A two-dimensional donor in a disc with a harmonic potential and a Robin wall: local-energy bounds

In effective atomic units, H = −½∇² − 1/r + 0.125r² acts in the 2D continuum region r < 3, with ∂ψ/∂r = 0.25ψ at r = 3. States go as e^(imφ). Bound E, the lowest level with m = −3, from both sides. Levels are counted within that sector.

Bounds are rounded outwards (lower ones down, upper ones up). Gaps come from the printed numbers.

Put r = 3x and write the radial function as r³ f(x). On 0 < x < 1,
  Hf = [−4x f″ − 28f′ − (24 − 81x³)f]/(72x).
The boundary condition is f′(1) = −(9/4)f(1). If f > 0 inside, E lies between the extremes of the local energy e = Hf/f (Barta). For e to stay finite, f needs f′(0) = −(6/7)f(0) (the cusp).

For f = a₀ + a₁x + a₂x² that means 6a₀ + 7a₁ = 0 and 9a₀ + 13a₁ + 17a₂ = 0, so f = 119 − 102x + 15x². Then e = (496 − 120x + 3213x² − 2754x³ + 405x⁴)/(2856 − 2448x + 360x²), which is least at x = 0 and greatest at x = 1, so 62/357 ≤ E ≤ 155/96.

Degree 4 allows:
  f = 28 − 24x − 30x² + 45x³ − 15x⁴,
  f′ = −24 − 60x + 135x² − 60x³,
  f″ = −60 + 270x − 180x²,
  72x·Hf = 2496x − 4140x² + 3588x³ − 1584x⁴ − 2430x⁵ + 3645x⁶ − 1215x⁷,
  e = (832 − 1380x + 1196x² − 528x³ − 810x⁴ + 1215x⁵ − 405x⁶)/(672 − 576x − 720x² + 1080x³ − 360x⁴).
Expand both polynomials in x^j(1 − x)^(6 − j):
j | numerator | denominator | ratio
0 | 832 | 672 | 1.238
1 | 3612 | 3456 | 1.045
2 | 6776 | 6480 | 1.046
3 | 7096 | 5880 | 1.207
4 | 3462 | 2880 | 1.202
5 | 887 | 792 | 1.120
6 | 120 | 96 | 1.250
The denominators are positive, so f has no other zero and e is a weighted mean of the ratios. Rows 1 and 6 prove 1.045 ≤ E ≤ 1.250. Subdivision sharpens that to 1.101 ≤ E ≤ 1.250, with e least near x = 0.32.

Degree 8 does better:
  f = 119 − 102x − 120x² + 105x³ + 121x⁴ − 123x⁵ − 28x⁶ + 62x⁷ − 18x⁸,
  f′ = −102 − 240x + 315x² + 484x³ − 615x⁴ − 168x⁵ + 434x⁶ − 144x⁷,
  f″ = −240 + 630x + 1452x² − 2460x³ − 840x⁴ + 2604x⁵ − 1008x⁶,
  72x·Hf = 10128x − 8460x² − 12241x³ + 15894x⁴ + 1296x⁵ − 13391x⁶ + 16377x⁷ − 9531x⁸ − 2268x⁹ + 5022x¹⁰ − 1458x¹¹,
  e = (10128 − 8460x − 12241x² + 15894x³ + 1296x⁴ − 13391x⁵ + 16377x⁶ − 9531x⁷ − 2268x⁸ + 5022x⁹ − 1458x¹⁰)/(8568 − 7344x − 8640x² + 7560x³ + 8712x⁴ − 8856x⁵ − 2016x⁶ + 4464x⁷ − 1296x⁸).
Expand both polynomials in x^j(1 − x)^(10 − j):
j | numerator | denominator | ratio
0 | 10128 | 8568 | 1.18207
1 | 92820 | 78336 | 1.18490
2 | 367379 | 310824 | 1.18195
3 | 828766 | 702216 | 1.18022
4 | 1186046 | 1002096 | 1.18357
5 | 1128959 | 952128 | 1.18572
6 | 729202 | 618120 | 1.17971
7 | 323501 | 274104 | 1.18021
8 | 95157 | 80136 | 1.18744
9 | 16692 | 14112 | 1.18282
10 | 1368 | 1152 | 1.18750
Rows 6 and 10, rounded outwards, prove 1.17970 ≤ E ≤ 1.18750. Subdivision sharpens that to 1.18207 ≤ E ≤ 1.18750, with e least at x = 0.

The next level in the sector is Δ ≈ 2.17 higher. Polynomials fitted to flatten e about a numerical solution's energy, checked exactly, give:
degree | lower | upper | gap/Δ | seconds
4 | 1.12 | 1.26 | 0.065 | 0.008
6 | 1.1814 | 1.1870 | 0.0026 | 0.01
8 | 1.18409 | 1.18453 | 2.0e-4 | 0.01
10 | 1.184289 | 1.184306 | 7.8e-6 | 0.02
13 | 1.184297507 | 1.184297521 | 6.5e-9 | 0.03

At E ≈ 1.184 the eigenfunction's series begins 1 − 0.857x − 1.01x² + 0.901x³ + 0.910x⁴ − 0.764x⁵, and f/119 begins 1 − 0.857x − 1.01x² + 0.882x³ + 1.02x⁴ − 1.03x⁵. The printed f of degree 8 has ⟨r⟩ ≈ 2.452, against 2.452 for the eigenfunction (both uncertified). Its bounds are 0.0025 Δ apart, while its mean energy is only 3.0e-7 Δ above E (from unrounded values).

Local-energy bounds on the same level as the outer wall moves:
outer wall's r | lower | upper
2.1 | 1.5558 | 1.5559
2.7 | 1.2034 | 1.2035
3 | 1.1842 | 1.1843
3.9 | 1.3878 | 1.3879
Enlarging the cavity from 3 to 3.9 raises the level, which couldn't happen with ψ = 0 on that wall.